Quadrupole sum rules for the m = 1 state of planar hydrogen with flux 1/6, and the bounds that they give

In atomic units and the continuum, H = −½∇² − 1/r in the plane, with an Aharonov–Bohm flux at the origin that shifts each angular momentum m to m + 1/6 (with solutions regular there), and ψ is its nodeless state with m = 1, of energy E = −9/50. The operator W = (x + iy)² raises its angular momentum by 2. Let w be the weights of the normalized Wψ on the levels of H, continuum included, and ω their energies above E, in units of 2|E|. From the sums t_k = Σw/ωᵏ, bound J = Σwω/(ω² + ν²), this channel's part of the response at the imaginary frequency iν with ν = 1/4; and this channel's mean excitation energy I, defined by t₋₁ ln I = Σwω ln ω. Bounds are rounded outwards. Widths are taken from the printed bounds; other table entries, intermediate steps and diagnostics use unrounded values.

With s = 3r/5, the reduced radial function of Wψ is g = s^(11/3) e⁻ˢ, with the moments ⟨s⁻²⟩ = 18/209, ⟨s⁻¹⟩ = 3/11, ⟨s⟩ = 25/6, ⟨s²⟩ = 175/9 and ⟨s³⟩ = 5425/54. In its channel, K = (H − E)/(2|E|) acts as K sʲg = [(j + 2)sʲ⁻¹ − ½j(j + 19/3)sʲ⁻²]g. Its lowest levels are ω₁ = ½(1 − (5/11)²) = 48/121 and ω₂ = ½(1 − (5/14)²) = 171/392, and the continuum starts at ½. Since Kg = 2g/s, t₋₁ = 6/11 and t₋₂ = 72/209.

Inverse powers stay polynomial (Dalgarno–Lewis). Matching from the top power down gives K⁻¹g = (11/18 + s/3)g, K⁻²g = (517/648 + 47s/108 + s²/12)g and K⁻³g = (31229/23328 + 2839s/3888 + 361s²/2160 + s³/60)g. So t₁ = 11/18 + 25/18 = 2, t₂ = ‖K⁻¹g‖²/‖g‖² = 121/324 + 275/162 + 175/81 = 457/108, and likewise t₃ = 36179/3888, t₄ = 2944663/139968 and t₅ = 244653071/5038848. All sums to t₁₈ take 35 ms in exact arithmetic. They are moments in u = 1/ω, which lies between 0 and 121/48. Gauss's rule with k free nodes matches 2k moments, and Radau's, with one more node fixed, matches 2k + 1. If a function's next derivative keeps one sign, so does the error of either.

J is the integral of v/(1 + v/16) over v = u², with weights wω whose moments are t₋₁, t₁, t₃, …; these rules are its Padé approximants. The mean is t₁/t₋₁ = 11/3, and the function is concave, so J ≤ 2/(1 + 11/48) = 96/59 ≈ 1.628. The odd derivatives are positive, so a node at v = 0 gives a lower bound, with no use of the gap. The other node is t₃/t₁ = 36179/7776, so J ≥ 2/(1 + 36179/124416) = 248832/160595 ≈ 1.549.
k | last sum used | Radau | Gauss | width/J
1 | t₃ | 1.549 | 1.628 | 5.1%
2 | t₇ | 1.55948 | 1.56008 | 0.038%
3 | t₁₁ | 1.5595516 | 1.5595556 | 0.00026%
4 | t₁₅ | 1.559552068 | 1.559552092 | 1.5×10⁻⁶%
The closed-form spectrum gives J = 1.55955 to six digits (uncertified).

For I, −ln u has positive even derivatives, so Gauss's rule for the weights wω is too low. Those of −u ln u are negative, so the rule for wω² is too high. One node each gives t₋₁/t₀ = 6/11 ≤ I ≤ t₋₂/t₋₁ = 12/19. Two nodes are the roots of 275/108 − 61u/18 + u² and of 209/108 − 55u/18 + u². They put 0.2063 at 1.124 and 0.3392 at 2.264 in the first case, and 0.1571 at 0.8962 and 0.1874 at 2.159 in the second.
k | last sum used | lower | upper | width/I
1 | t₀ | 0.545 | 0.632 | 15%
2 | t₂ | 0.5754 | 0.5812 | 1.0%
3 | t₄ | 0.57828 | 0.57922 | 0.16%
4 | t₆ | 0.57876 | 0.57900 | 0.041%
5 | t₈ | 0.578880 | 0.578949 | 0.012%
6 | t₁₀ | 0.578912 | 0.578938 | 0.0045%
The closed-form spectrum gives I = 0.578932 to six digits (uncertified).